Local energies for the quantum Fredrickson–Andersen model on an open chain of three sites

The bonds ⟨ij⟩ are 1–2, 2–3. Each site is 0 or 1 (excited, at energy δ), and at least one is excited. A site flips with amplitude −g times its number of excited neighbours. Enclose the lowest eigenvalue E₀ for
  (a) g = 2; δ = 1
  (b) g = 1; δ = 4
  (c) g = 1 on site 2 and 3 elsewhere; δ = 1

Bounds are rounded outwards (lower ones down, upper ones up). Percentages come from the rounded numbers as printed.

(a) No off-diagonal element is positive, so by Perron–Frobenius some ground state is nonnegative and has every symmetry. Up to the site permutation (1 3), the amplitudes (with their weights) are ψ₁ on 100 (2), ψ₂ on 010 (1), ψ₃ on 110 (2), ψ₄ on 101 (1), ψ₅ on 111 (1). The weight w counts the configurations that share an amplitude. H is symmetric for the squared norm Σ wψ², and ⟨H⟩ = Σ wψ(Hψ)/Σ wψ². On the amplitudes, H acts as
  (Hψ)₁ = ψ₁ − 2ψ₃
  (Hψ)₂ = ψ₂ − 4ψ₃
  (Hψ)₃ = −2ψ₁ − 2ψ₂ + 2ψ₃ − 2ψ₅
  (Hψ)₄ = 2ψ₄ − 4ψ₅
  (Hψ)₅ = −4ψ₃ − 4ψ₄ + 3ψ₅
The row sums are −1, −3, −4, −2, −5, so E₀ ≥ −5 (Gershgorin).

For any positive ψ, the lowest level is a weighted average of the entry-by-entry ratios Hψ/ψ, as the overlap of ψ with that nonnegative ground state shows. So the least ratio is a lower bound (Barta), while ⟨H⟩ is an upper bound. ψ = (2, 4, 4, 4, 5) gives Hψ = (−6, −12, −14, −12, −17), with ratios −3, −3, −3.5, −3, −3.4. The least gives E₀ ≥ −7/2 = −3.5, and ⟨H⟩ = (−24 − 48 − 112 − 48 − 85)/(8 + 16 + 32 + 16 + 25) = −317/97 ≤ −3.2680.

ψ = (6, 12, 13, 12, 16) gives Hψ = (−20, −40, −42, −40, −52), with ratios of about −3.33, −3.33, −3.23, −3.33, −3.25. The least gives E₀ ≥ −10/3 ≥ −3.3334, and ⟨H⟩ = (−240 − 480 − 1092 − 480 − 832)/(72 + 144 + 338 + 144 + 256) = −1562/477 ≤ −3.2746.

ψ = (22, 44, 47, 44, 58) gives Hψ = (−72, −144, −154, −144, −190), with ratios of about −3.27, −3.27, −3.28, −3.27, −3.28. The least gives E₀ ≥ −154/47 ≥ −3.2766, and ⟨H⟩ = (−3168 − 6336 − 14476 − 6336 − 11020)/(968 + 1936 + 4418 + 1936 + 3364) ≤ −3.2749.

Hence −3.2766 ≤ E₀ ≤ −3.2749, a gap of 0.040% of the trial energy's depth below the best unsymmetrized configuration (at 1). Numerically (uncertified) E₀ ≈ −3.27492, so the lower bound has 99% of the slack.

(b) Now
  (Hψ)₁ = 4ψ₁ − ψ₃
  (Hψ)₂ = 4ψ₂ − 2ψ₃
  (Hψ)₃ = −ψ₁ − ψ₂ + 8ψ₃ − ψ₅
  (Hψ)₄ = 8ψ₄ − 2ψ₅
  (Hψ)₅ = −2ψ₃ − 2ψ₄ + 12ψ₅
The row sums are 3, 2, 5, 6, 8, so E₀ ≥ 2.

ψ = (3, 5, 2, 1, 1) gives Hψ = (10, 16, 7, 6, 6), with ratios of about 3.33, 3.2, 3.5, 6, 6. The least gives E₀ ≥ 16/5 = 3.2, and ⟨H⟩ = (60 + 80 + 28 + 6 + 6)/(18 + 25 + 8 + 1 + 1) = 180/53 ≤ 3.3963.

ψ = (10, 20, 7, 1, 2) gives Hψ = (33, 66, 24, 4, 8), with ratios of about 3.3, 3.3, 3.43, 4, 4. The least gives E₀ ≥ 33/10 = 3.3, and ⟨H⟩ = (660 + 1320 + 336 + 4 + 16)/(200 + 400 + 98 + 1 + 4) = 2336/703 ≤ 3.3230.

ψ = (22, 44, 15, 2, 4) gives Hψ = (73, 146, 50, 8, 14), with ratios of about 3.32, 3.32, 3.33, 4, 3.5. The least gives E₀ ≥ 73/22 ≥ 3.3181, and ⟨H⟩ = (3212 + 6424 + 1500 + 16 + 56)/(968 + 1936 + 450 + 4 + 16) = 5604/1687 ≤ 3.3219.

Hence 3.3181 ≤ E₀ ≤ 3.3219, a gap of 0.56% of the trial energy's depth below the best unsymmetrized configuration (at 4). Numerically E₀ ≈ 3.32168, so the lower bound has 94% of the slack.

(c) Now
  (Hψ)₁ = ψ₁ − ψ₃
  (Hψ)₂ = ψ₂ − 6ψ₃
  (Hψ)₃ = −ψ₁ − 3ψ₂ + 2ψ₃ − 3ψ₅
  (Hψ)₄ = 2ψ₄ − 2ψ₅
  (Hψ)₅ = −6ψ₃ − 2ψ₄ + 3ψ₅
The row sums are 0, −5, −5, 0, −5, so E₀ ≥ −5.

ψ = (3, 18, 16, 5, 15) gives Hψ = (−13, −78, −70, −20, −61), with ratios of about −4.33, −4.33, −4.375, −4, −4.07. The least gives E₀ ≥ −35/8 = −4.375, and ⟨H⟩ = (−78 − 1404 − 2240 − 100 − 915)/(18 + 324 + 512 + 25 + 225) = −1579/368 ≤ −4.2907.

ψ = (10, 60, 53, 16, 48) gives Hψ = (−43, −258, −228, −64, −206), with ratios of about −4.3, −4.3, −4.30, −4, −4.29. The least gives E₀ ≥ −228/53 ≥ −4.3019, and ⟨H⟩ = (−860 − 15480 − 24168 − 1024 − 9888)/(200 + 3600 + 5618 + 256 + 2304) ≤ −4.2928.

Hence −4.3019 ≤ E₀ ≤ −4.2928, a gap of 0.17% of the trial energy's depth below the best unsymmetrized configuration (at 1). Numerically E₀ ≈ −4.29320, so the lower bound has 96% of the slack.